Frustration among twelve commuting Pauli strings on five qubits

Each site has a spin ½ with Pauli matrices X, Y, Z, and a string is a product of these. Using the relations among its commuting terms, find the lowest eigenvalue E₀ of
  (a) H = −5Y₁X₂ − 4Y₁Y₃ − 2X₂Y₃ − 5Z₄Z₅ + 2Y₁X₄X₅ + 3X₂Y₄Y₅ − 5Y₃X₄X₅ + 3Y₃Y₄Y₅ − 3X₁Y₂Z₃Z₄ − 4Z₁Z₂Z₃Z₅ + 5Z₁Y₂X₃Z₅ + 2Y₁Y₃Z₄Z₅
  (b) H = Y₁Z₂ + 2Y₁X₃ + Z₂X₃ + X₄Y₅ + Y₁Y₄X₅ − 2Y₁Z₄Z₅ − Z₂Y₄X₅ + X₃Y₄X₅ − 2Z₁Y₂Y₃X₄ − Z₁X₂Z₃Y₅ − 2X₁Y₂Z₃Y₅ − Y₁Z₂X₄Y₅
  (c) H = 2X₁Z₂ − X₁Z₃ + Z₂Z₃ − 2X₄Z₅ − 2X₁Y₄Y₅ − X₁Z₄X₅ + 2Z₂Z₄X₅ + Z₂Y₄Y₅ + Z₃Y₄Y₅ − Z₃Z₄X₅ + Y₁Y₂X₃Z₅ + 2Z₁X₂X₃Z₅
  (d) H = −2Z₁X₂ − 5Z₁X₃ − 3X₂X₃ − 4Z₄Z₅ − 3Z₁Y₄Y₅ + 5X₂X₄X₅ − 4X₂Y₄Y₅ − 5X₃X₄X₅ − 3X₃Y₄Y₅ + 3Y₁Z₂Y₃Z₄ + 2X₁Y₂Y₃Z₄ − 3Y₁Y₂Z₃Z₅

(a) Give each string the sign that H favours: g₁ = Y₁X₂, g₂ = Y₁Y₃, g₃ = X₂Y₃, g₄ = Z₄Z₅, g₅ = −Y₁X₄X₅, g₆ = −X₂Y₄Y₅, g₇ = Y₃X₄X₅, g₈ = −Y₃Y₄Y₅, g₉ = X₁Y₂Z₃Z₄, g₁₀ = Z₁Z₂Z₃Z₅, g₁₁ = −Z₁Y₂X₃Z₅, g₁₂ = −Y₁Y₃Z₄Z₅. With the projectors uₖ = (1 − gₖ)/2,
  H = −43 + 10u₁ + 8u₂ + 4u₃ + 10u₄ + 4u₅ + 6u₆ + 10u₇ + 6u₈ + 6u₉ + 8u₁₀ + 10u₁₁ + 4u₁₂.

Where a product is −1, at least one factor is −1. Among the frustrated products are
  g₂g₄g₁₂ = (Y₁Y₃Z₄Z₅)(−Y₁Y₃Z₄Z₅) = −1, so u₂ + u₄ + u₁₂ ≥ 1
  g₂g₅g₇ = (−Y₃X₄X₅)(Y₃X₄X₅) = −1, so u₂ + u₅ + u₇ ≥ 1
  g₃g₁₀g₁₁ = (Z₁Y₂X₃Z₅)(−Z₁Y₂X₃Z₅) = −1, so u₃ + u₁₀ + u₁₁ ≥ 1
  g₆g₈g₁₀g₁₁ = (X₂Y₃)(Z₁Z₂Z₃Z₅)(−Z₁Y₂X₃Z₅) = (Z₁Y₂X₃Z₅)(−Z₁Y₂X₃Z₅) = −1, so u₆ + u₈ + u₁₀ + u₁₁ ≥ 1
  g₁g₆g₇g₉g₁₁ = (−Y₁Y₄Y₅)(Y₃X₄X₅)(X₁Y₂Z₃Z₄)(−Z₁Y₂X₃Z₅) = (Y₁Y₃Z₄Z₅)(X₁Y₂Z₃Z₄)(−Z₁Y₂X₃Z₅) = (Z₁Y₂X₃Z₅)(−Z₁Y₂X₃Z₅) = −1, so u₁ + u₆ + u₇ + u₉ + u₁₁ ≥ 1
With weights 4, 4, 4, 4 and 2 they add up to 2u₁ + 8u₂ + 4u₃ + 4u₄ + 4u₅ + 6u₆ + 6u₇ + 4u₈ + 2u₉ + 8u₁₀ + 10u₁₁ + 4u₁₂ ≥ 18. No coefficient exceeds H's, so E₀ ≥ −43 + 18 = −25.

The strings g₁, g₂, g₄, g₅ and g₉ are independent, so some state has g₁ = g₂ = g₄ = g₉ = 1, g₅ = −1. In it
  g₃ = g₁g₂ = 1
  g₆ = −g₁g₄g₅ = 1
  g₇ = −g₂g₅ = 1
  g₈ = −g₂g₄g₅ = 1
  g₁₀ = g₁g₄g₉ = 1
  g₁₁ = −g₂g₄g₉ = −1
  g₁₂ = −g₂g₄ = −1
It pays for g₅, g₁₁ and g₁₂, and has energy −43 + 4 + 10 + 4 = −25. The bounds meet, so E₀ = −25.

(b) Let g₁ = −Y₁Z₂, g₂ = −Y₁X₃, g₃ = −Z₂X₃, g₄ = −X₄Y₅, g₅ = −Y₁Y₄X₅, g₆ = Y₁Z₄Z₅, g₇ = Z₂Y₄X₅, g₈ = −X₃Y₄X₅, g₉ = Z₁Y₂Y₃X₄, g₁₀ = Z₁X₂Z₃Y₅, g₁₁ = X₁Y₂Z₃Y₅, g₁₂ = Y₁Z₂X₄Y₅. Then
  H = −16 + 2u₁ + 4u₂ + 2u₃ + 2u₄ + 2u₅ + 4u₆ + 2u₇ + 2u₈ + 4u₉ + 2u₁₀ + 4u₁₁ + 2u₁₂.

Among the frustrated products are
  g₁g₂g₃ = (Z₂X₃)(−Z₂X₃) = −1, so u₁ + u₂ + u₃ ≥ 1
  g₂g₅g₈ = (X₃Y₄X₅)(−X₃Y₄X₅) = −1, so u₂ + u₅ + u₈ ≥ 1
With weights 2 and 2 they add up to 2u₁ + 4u₂ + 2u₃ + 2u₅ + 2u₈ ≥ 4, so E₀ ≥ −16 + 4 = −12.

The strings g₁, g₂, g₄, g₅ and g₉ are independent, so some state has g₁ = g₄ = g₅ = g₉ = 1, g₂ = −1. In it
  g₃ = −g₁g₂ = 1
  g₆ = g₄g₅ = 1
  g₇ = g₁g₅ = 1
  g₈ = −g₂g₅ = 1
  g₁₀ = −g₁g₂g₄g₉ = 1
  g₁₁ = −g₂g₄g₉ = 1
  g₁₂ = g₁g₄ = 1
It pays for g₂, and has energy −16 + 4 = −12. The bounds meet, so E₀ = −12.

(c) Let g₁ = −X₁Z₂, g₂ = X₁Z₃, g₃ = −Z₂Z₃, g₄ = X₄Z₅, g₅ = X₁Y₄Y₅, g₆ = X₁Z₄X₅, g₇ = −Z₂Z₄X₅, g₈ = −Z₂Y₄Y₅, g₉ = −Z₃Y₄Y₅, g₁₀ = Z₃Z₄X₅, g₁₁ = −Y₁Y₂X₃Z₅, g₁₂ = −Z₁X₂X₃Z₅. Then
  H = −17 + 4u₁ + 2u₂ + 2u₃ + 4u₄ + 4u₅ + 2u₆ + 4u₇ + 2u₈ + 2u₉ + 2u₁₀ + 2u₁₁ + 4u₁₂.

Among the frustrated products are
  g₁g₁₁g₁₂ = (Z₁X₂X₃Z₅)(−Z₁X₂X₃Z₅) = −1, so u₁ + u₁₁ + u₁₂ ≥ 1
  g₄g₉g₁₀ = (−Z₃Z₄X₅)(Z₃Z₄X₅) = −1, so u₄ + u₉ + u₁₀ ≥ 1
With weights 2 and 2 they add up to 2u₁ + 2u₄ + 2u₉ + 2u₁₀ + 2u₁₁ + 2u₁₂ ≥ 4, so E₀ ≥ −17 + 4 = −13.

The strings g₁, g₂, g₄, g₅ and g₁₁ are independent, so some state has g₁ = g₂ = g₄ = g₅ = 1, g₁₁ = −1. In it
  g₃ = g₁g₂ = 1
  g₆ = g₄g₅ = 1
  g₇ = g₁g₄g₅ = 1
  g₈ = g₁g₅ = 1
  g₉ = −g₂g₅ = −1
  g₁₀ = g₂g₄g₅ = 1
  g₁₂ = −g₁g₁₁ = 1
It pays for g₉ and g₁₁, and has energy −17 + 2 + 2 = −13. The bounds meet, so E₀ = −13.

(d) Let g₁ = Z₁X₂, g₂ = Z₁X₃, g₃ = X₂X₃, g₄ = Z₄Z₅, g₅ = Z₁Y₄Y₅, g₆ = −X₂X₄X₅, g₇ = X₂Y₄Y₅, g₈ = X₃X₄X₅, g₉ = X₃Y₄Y₅, g₁₀ = −Y₁Z₂Y₃Z₄, g₁₁ = −X₁Y₂Y₃Z₄, g₁₂ = Y₁Y₂Z₃Z₅. Then
  H = −42 + 4u₁ + 10u₂ + 6u₃ + 8u₄ + 6u₅ + 10u₆ + 8u₇ + 10u₈ + 6u₉ + 6u₁₀ + 4u₁₁ + 6u₁₂.

Among the frustrated products are
  g₁g₁₀g₁₁ = (X₁Y₂Y₃Z₄)(−X₁Y₂Y₃Z₄) = −1, so u₁ + u₁₀ + u₁₁ ≥ 1
  g₃g₆g₈ = (−X₃X₄X₅)(X₃X₄X₅) = −1, so u₃ + u₆ + u₈ ≥ 1
  g₄g₈g₉ = (−X₃Y₄Y₅)(X₃Y₄Y₅) = −1, so u₄ + u₈ + u₉ ≥ 1
  g₆g₉g₁₀g₁₂ = (X₂X₃Z₄Z₅)(−Y₁Z₂Y₃Z₄)(Y₁Y₂Z₃Z₅) = (−Y₁Y₂Z₃Z₅)(Y₁Y₂Z₃Z₅) = −1, so u₆ + u₉ + u₁₀ + u₁₂ ≥ 1
With weights 4, 6, 4 and 2 they add up to 4u₁ + 6u₃ + 4u₄ + 8u₆ + 10u₈ + 6u₉ + 6u₁₀ + 4u₁₁ + 2u₁₂ ≥ 16, so E₀ ≥ −42 + 16 = −26.

The strings g₁, g₂, g₄, g₅ and g₁₀ are independent, so some state has g₁ = g₂ = g₄ = g₅ = 1, g₁₀ = −1. In it
  g₃ = g₁g₂ = 1
  g₆ = g₁g₄g₅ = 1
  g₇ = g₁g₅ = 1
  g₈ = −g₂g₄g₅ = −1
  g₉ = g₂g₅ = 1
  g₁₁ = −g₁g₁₀ = 1
  g₁₂ = −g₁g₂g₄g₁₀ = 1
It pays for g₈ and g₁₀, and has energy −42 + 10 + 6 = −26. The bounds meet, so E₀ = −26.